Lowest energy at 4 flux quanta per cell in a hexagonal lattice with plane group p3

A spinless charge in the infinite plane has H = (−i∇ − A)² + V, with

V = −0.05 C₁ − 0.1 C₂ + 0.05 C₃
C₁ = cos x + cos y + cos(x − y)
C₂ = sin x − sin y − sin(x − y)
C₃ = sin(3x − y) − sin(2x − 3y) − sin(x + 2y)

The coordinates are the phases bᵢ·r of the cell's reciprocal basis, so ∇² = ∂x² + ∂x∂y + ∂y², with energies in units of ħ²b₁²/2m. Reciprocal vectors G = (h, j) have integer entries, and |G|² = h² + hj + j². Lengths are in units of 1/b₁. The field B = curl A is uniform, and B times the cell's area is 2π × 4. Bound the bottom E₀ of the spectrum.

Bounds are rounded outwards (lower ones down, upper ones up) unless marked ≈, and the factors exp(−X/2) and √(1 − exp(−X)) below are rounded up. Percentages come from the printed numbers.

The cell's area is 4π²/√0.75, so B ≈ 0.551328895, and without V the Landau levels are (2n + 1)B. Term by term V ≥ −(0.05×3 + 0.1×3 + 0.05×3) = −0.6, and subdividing the cell proves V ≥ v = −0.217. Hence E₀ ≥ B + v ≥ 0.3343. By the diamagnetic inequality, E₀ is also at least its value with no field, which plane waves put above −0.0173. To mix the two, let K = (−i∇ − A)² ≥ B and write H = 0.9K + (0.1K + V). The bracket is at least the bottom of −0.1∇² + V, which plane waves put above −0.0772. So E₀ ≥ 0.9B − 0.0772 ≥ 0.4189, better than either.

Let P project on the lowest Landau level. It turns a wave exp(iG·r) into exp(−X/2) times a unitary, with X = |G|²/2B. These are the waves of V and V²:

wave | G² | sum of coefficients' sizes ≤ | X | exp(−X/2) ≤
C₁ | 1 | 3 | 0.9069 | 0.636
C₂ | 1 | 3 | 0.9069 | 0.636
C₃ | 7 | 3 | 6.348 | 0.042
C₄ = cos(2x − y) + cos(x − 2y) + cos(x + y) | 3 | 3 | 2.72 | 0.257
C₅ = sin(2x − y) − sin(x − 2y) − sin(x + y) | 3 | 3 | 2.72 | 0.257
C₆ = cos 2x + cos 2y + cos(2x − 2y) | 4 | 3 | 3.628 | 0.164
C₇ = sin 2x − sin 2y − sin(2x − 2y) | 4 | 3 | 3.628 | 0.164
C₈ = cos(3x − y) + cos(2x − 3y) + cos(x + 2y) | 7 | 3 | 6.35 | 0.042
C₉ = cos(3x − 2y) + cos(2x + y) + cos(x − 3y) | 7 | 3 | 6.35 | 0.042
C₁₀ = sin(3x − 2y) − sin(2x + y) − sin(x − 3y) | 7 | 3 | 6.35 | 0.042
C₁₁ = cos 3x + cos 3y + cos(3x − 3y) | 9 | 3 | 8.16 | 0.017
C₁₂ = sin 3x − sin 3y − sin(3x − 3y) | 9 | 3 | 8.16 | 0.017
C₁₃ = cos(4x − 2y) + cos(2x − 4y) + cos(2x + 2y) | 12 | 3 | 10.9 | 0.005
C₁₄ = sin(4x − 2y) − sin(2x − 4y) − sin(2x + 2y) | 12 | 3 | 10.9 | 0.005
C₁₅ = cos(4x − y) + cos(3x − 4y) + cos(x + 3y) | 13 | 3 | 11.8 | 0.003
C₁₆ = sin(4x − y) − sin(3x − 4y) − sin(x + 3y) | 13 | 3 | 11.8 | 0.003
C₁₇ = cos(5x − 4y) + cos(4x + y) + cos(x − 5y) | 21 | 3 | 19.0 | 0.001
C₁₈ = cos(6x − 2y) + cos(4x − 6y) + cos(2x + 4y) | 28 | 3 | 25.4 | 0.001

So ‖PVP‖ ≤ 0.15×0.636 + 0.3×0.636 + 0.15×0.042 = 0.2925. Each wave leaks out of the level with amplitude √(1 − exp(−X)), so the squared coupling to higher levels is at most (0.15×0.773 + 0.3×0.773 + 0.15×1)² ≤ 0.2479. It's also at most ‖PV²P‖, and
V² = 0.0225 − 0.0075 C₁ − 0.01 C₂ + 0.0075 C₄ − 0.0025 C₅ + 0.00125 C₆ + 0.0025 C₇ − 0.0025 C₈ + 0.005 C₉ − 0.0025 C₁₀ − 0.005 C₁₁ − 0.0025 C₁₂ − 0.005 C₁₃ − 0.0025 C₁₄ + 0.005 C₁₅ − 0.0025 C₁₆ + 0.0025 C₁₇ − 0.00125 C₁₈
makes that at most 0.0225 + 0.0225×0.636 + 0.03×0.636 + 0.0225×0.257 + 0.0075×0.257 + 0.00375×0.164 + 0.0075×0.164 + 0.0075×0.042 + 0.015×0.042 + 0.0075×0.042 + 0.015×0.017 + 0.0075×0.017 + 0.015×0.005 + 0.0075×0.005 + 0.015×0.003 + 0.0075×0.003 + 0.0075×0.001 + 0.00375×0.001 ≤ 0.0673. The two blocks of H are at least B − 0.2925 ≥ 0.25882 and 3B + v ≥ 1.43698. The 2×2 matrix with that diagonal and squared coupling 0.0673 gives E₀ ≥ 0.2042, which is no improvement. From above, the level's Gaussian state damps each wave by exp(−X). Centred at (2/3, 4/3)π, where C₁ ≈ −1.500, C₂ ≈ 2.598 and C₃ ≈ 2.598, it gives E₀ ≤ 0.4770.

The unitaries for (1, 0) and (0, 1) commute up to exp(±2πi × 1/4), so they reduce to 4×4 clock and shift matrices, times phases exp(iθ₁) and exp(iθ₂). Now let P keep N levels. At each θ, Ritz's method gives an upper bound. Any E < (2N + 1)B + v is a lower one if no eigenvalue falls below it on subtracting [PV²P − (PVP)²]/[(2N + 1)B + v − E] (Schur). The best state's energy is stationary in θ, so a grid of half-spacing δ misses it by at most ½Σ|V(G)|(|h| + |j|)²δ² ≈ 1.59δ², an allowance that the lower bounds include.

N | (2N + 1)B + v | E₀ ≥ | E₀ ≤ | width/(B − E₀) | allowance for θ | time
1 | 1.44 | 0.4476 | 0.4531 | 5.5% | 3.7×10⁻⁵ | 0.7 s
2 | 2.54 | 0.4503 | 0.4528 | 2.5% | 3.7×10⁻⁵ | 0.6 s
4 | 4.74 | 0.45138 | 0.45212 | 0.74% | 4.1×10⁻⁶ | 1.0 s
8 | 9.16 | 0.45167 | 0.45186 | 0.19% | 4.1×10⁻⁶ | 1.7 s
20 | 22.39 | 0.4516895 | 0.4516938 | 0.0043% | 4.1×10⁻⁶ | 7.2 s

So 0.4516895 ≤ E₀ ≤ 0.4516938, and the lattice lowers the energy by between 0.0996350 and 0.0996394. The lowest level's upper bound alone finds 99% of the proved 0.0996350. At other fields:

flux quanta | B | E₀ | B − E₀
0 | 0 | [−0.0173, −0.0172] | [0.0172, 0.0173]
2 | 0.27566 | [0.1945, 0.1948] | [0.0808, 0.0812]
4 | 0.551328895 | [0.4516895, 0.4516938] | [0.0996350, 0.0996394]
8 | 1.10266 | [0.9854, 0.9856] | [0.1170, 0.1173]